A Delsarte–Yudin test of the mirrors of the reflection group G(3, 3, 3) as a ground state of −ln r on ℂP²

N = 9 pure states of a system with 3 levels act as classical particles. Unit vectors x and y have the distance r = √(1 − |⟨x,y⟩|²). The energy E sums −ln r over all 36 pairs, and E₀ is its minimum. The candidate is the states (|i⟩ − ω|j⟩)/√2 with i < j and ω³ = 1.

Bounds are rounded outwards (lower ones down, upper ones up).

On the same two levels, the other phases give |1 + ω|²/4 = 1/4, 1/4. The 6 states that share one level give 1/4.

With t = |⟨x,y⟩|², a pair has f(t) = −½ ln(1 − t). The zonal polynomials of ℂP² are P₁ = (3t − 1)/2, P₂ = (10t² − 8t + 1)/3, P₃ = (35t³ − 45t² + 15t − 1)/4, … Decimals are calculated from unrounded values, and then rounded.
t | partners n | f | P₁ | P₂ | P₃
1/4 | 8 | 0.143841036 | −1/8 | −1/8 | 31/256
So E/N = ½ Σ n f = 0.57536414. The candidate's structure factors S_k = 1 + Σ n P_k are S₁ = 0, S₂ = 0, S₃ = 63/32, so it's a 2-design. Any configuration's S_k are sums of squares, and for h = Σ c_k P_k,
2E/N = 9c₀ − h(1) + Σ n (f − h) + Σ_(k≥1) c_k S_k.
A bound needs h ≤ f and c₁, c₂, … ≥ 0.

Equality needs h to touch f at the candidate's value of t, tangentially. That takes degree 1, which the design's strength covers. At t = 1/4, f = 0.143841036 and f′ = 0.666666667, so the tangent is h = 0.199396592 + 0.444444444 P₁. The slack f − h = (t − 1/4)² f⁽²⁾(ξ)/2 is nonnegative, like every derivative of f.

Hence E₀/N ≥ (9c₀ − h(1))/2 ≈ (9 × 0.199396592 − 0.643841036)/2. Both slack sums vanish exactly on the candidate, so it is a ground state, and 0.575364 ≤ E₀/N ≤ 0.575365. Newton's products have no negative coefficient on P₁, P₂, …, so the proof works for every f with nonnegative derivatives: the candidate is universally optimal in Cohn and Kumar's sense.